Cutting a C₂₂H₁₆ hydrocarbon with four hexagons into fragments: lower bounds in the extended Hubbard model

The molecule is C₂₂H₁₆, with the SMILES C=Cc1ccc2ccc3c(C=C)cc4ccccc4c3c2c1. Its 22 carbons, numbered in that order, have one π orbital each, and the 25 bonds are 1–2–…–12, 13–14–…–22, 3–22, 6–21, 9–20, 10–13 and 14–19. The Hamiltonian is H = −t Σ hᵢⱼ + U Σ nᵢ↑nᵢ↓ + V Σ (nᵢ − 1)(nⱼ − 1), where hᵢⱼ = Σσ (c†ᵢσ cⱼσ + h.c.) hops along a bond. Here t = 1, U = 4 and V = 1.5 on the bonds, so energies are in units of t.

We bound E₀, the lowest energy of this finite lattice model with 22 π electrons, using interacting pieces of at most six atoms.

Bounds are rounded outwards (lower ones down, upper ones up). Gaps and percentages come from the printed numbers.

From above, the best determinant found, which breaks spin symmetry with |n↑ − n↓| up to 0.69, gives −15.825 and a matrix-product state of bond dimension 300 gives E₀ ≤ −18.355, with a hopping energy of −27.3. For a lower bound, put xᵢ = nᵢ − 1 and qᵢ = xᵢ²/2. Since Σxᵢ = 0, the on-site terms equal 4Σqᵢ. If H is cut into pieces, E₀ is at least the sum of their lowest eigenvalues, each taken over all electron numbers N and spins S (Anderson's bound).

Start with the bonds. Each term is shared equally among those of the 25 pieces that contain it. Like pieces share a row.

piece | how many | N, S | energy ≥
−h₁₂ + 4q₁ + 2q₂ + (3/2)x₁x₂ | 2 | 2, 0 | −1.3861
−h₂₃ + 2q₂ + (4/3)q₃ + (3/2)x₂x₃ | 12 | 2, 0 | −1.9185
−h₄₅ + 2(q₄ + q₅) + (3/2)x₄x₅ | 5 | 2, 0 | −1.7656
−h₆,₂₁ + (4/3)(q₆ + q₂₁) + (3/2)x₆x₂₁ | 6 | 2, 0 | −2.0851

So E₀ ≥ −2×1.3861 − 12×1.9185 − 5×1.7656 − 6×2.0851 = −47.1328. The pieces' ground states disagree: ⟨q₂⟩ is 0.162 in {1, 2} but 0.240 in {2, 3} (the trial state has 0.144). Moving a little of a term to the piece where it contributes the higher energy raises the sum.

The next table tunes the shares, then adds a free-electron piece that spans the whole graph (its minimum is −Σ|one-electron levels|), and then lets overlapping pieces trade terms Sᵢ·Sⱼ, xᵢxⱼ and longer hops that cancel in the sum. A piece that lies inside a larger one is dropped. A linking piece is a bond that those rings miss, with its neighbours if that makes at most six.

pieces | how many | atoms in each | equal | tuned | free piece | trades | gap/hopping energy | seconds
bonds | 25 | 2 | −47.14 | −46.86 | −28.67 | −28.67 | 38% | 6.0
stars (an atom and its neighbours) | 20 | 3–4 | −25.49 | −21.86 | −21.82 | −21.79 | 13% | 6.9
connected triples | 36 | 3 | −29.27 | −25.73 | −23.58 | −23.36 | 18% | 13
hexagons with linking pieces | 6 | 5–6 | −24.41 | −23.52 | −21.84 | −21.54 | 12% | 14
connected sets of four | 61 | 4 | −29.40 | −21.76 | −21.72 | −20.93 | 9.4% | 120
bonds with all their neighbours | 23 | 4–6 | −25.72 | −21.24 | −21.22 | −20.09 | 6.4% | 93

For the bonds with all their neighbours, the three steps remove 61%, 0.3% and 15% of the equal shares' gap. The connected sets of four end above the hexagons with linking pieces, although the latter have up to six atoms.

Here is a whole certificate on the hexagons with linking pieces, with the shares from the column “free piece” rounded. A piece's slack is its mean in the trial state less its bound.

piece | copies | N, S | energy ≥ | slack
−(h₁₂ + h₂₃) − 0.4h₃₄ − 0.3h₃,₂₂ + 4(q₁ + q₂) + 3.6q₃ + 0.3q₄ + 0.6q₂₂ + 1.5(x₁x₂ + x₂x₃) + 0.8x₃x₄ + 1.1x₃x₂₂ | 1 | 5, 1/2 | −2.106 | 0.169
−0.6(h₃₄ + h₃,₂₂ + h₅₆) − 0.9h₄₅ − 0.1h₆,₂₁ − 0.4h₂₁,₂₂ + 0.4q₃ + 3.7q₄ + 4q₅ + 2.5q₆ + 2.9q₂₁ + 3.4q₂₂ + 0.7x₃x₄ + 0.4x₃x₂₂ + 1.5(x₄x₅ + x₅x₆ + x₆x₂₁ + x₂₁x₂₂) | 1 | 6, 0 | −2.412 | 0.528
−0.5h₆₇ − 0.2h₆,₂₁ − 0.9h₇₈ − 0.6h₈₉ − 0.3h₉,₂₀ + 1.5q₆ + 4(q₇ + q₈) + 2.5q₉ + 2.3q₂₀ + 1.1q₂₁ + 1.5(x₆x₇ + x₇x₈ + x₈x₉ + x₂₀x₂₁) + 1.1x₉x₂₀ | 1 | 6, 0 | −1.794 | 0.602
−0.4(h₉,₁₀ + h₁₀,₁₃) − 0.9h₁₀,₁₁ − h₁₁,₁₂ + 1.1q₉ + 4.1q₁₀ + 4(q₁₁ + q₁₂) + 0.3q₁₃ + 1.8x₉x₁₀ + 1.5(x₁₀x₁₁ + x₁₁x₁₂) + 0.7x₁₀x₁₃ | 1 | 4, 0 or 6, 0 | −2.103 | 0.277
−0.2h₉,₁₀ − 0.1h₉,₂₀ − 0.4(h₁₀,₁₃ + h₁₃,₁₄) − 0.3h₁₄,₁₉ + 0.4q₉ − 0.1q₁₀ + 3.7q₁₃ + 2q₁₄ + 1.9q₁₉ + 1.7q₂₀ − 0.3x₉x₁₀ + 0.4x₉x₂₀ + 0.8x₁₀x₁₃ + 1.5(x₁₃x₁₄ + x₁₉x₂₀) + 0.3x₁₄x₁₉ | 1 | 6, 0 | −0.949 | 0.561
−0.5(h₁₄,₁₅ + h₁₈,₁₉) − (h₁₅,₁₆ + h₁₆,₁₇) − 0.9h₁₇,₁₈ + 2q₁₄ + 4(q₁₅ + q₁₆ + q₁₇ + q₁₈) + 2.1q₁₉ + 1.5(x₁₄x₁₅ + x₁₅x₁₆ + x₁₆x₁₇ + x₁₇x₁₈ + x₁₈x₁₉) + 1.2x₁₄x₁₉ | 1 | 6, 0 | −2.970 | 0.367
−0.1(h₃,₂₂ + h₄₅ + h₇₈ + h₁₀,₁₁ + h₁₇,₁₈) − 0.4(h₅₆ + h₈₉ + h₉,₁₀) − 0.5(h₆₇ + h₁₄,₁₅ + h₁₈,₁₉) − 0.7(h₆,₂₁ + h₁₄,₁₉) − 0.6(h₉,₂₀ + h₁₃,₁₄ + h₂₁,₂₂) − 0.2h₁₀,₁₃ − (h₁₉,₂₀ + h₂₀,₂₁) | 1 | free | −9.642 | 1.117

So E₀ ≥ −2.106 − 2.412 − 1.794 − 2.103 − 0.949 − 2.970 − 9.642 = −21.976. The slacks add up to 3.621, which is this certificate's gap, and 31% of that lies in the free piece. The best entry in the table of all the cuts gives −20.09 ≤ E₀ ≤ −18.355.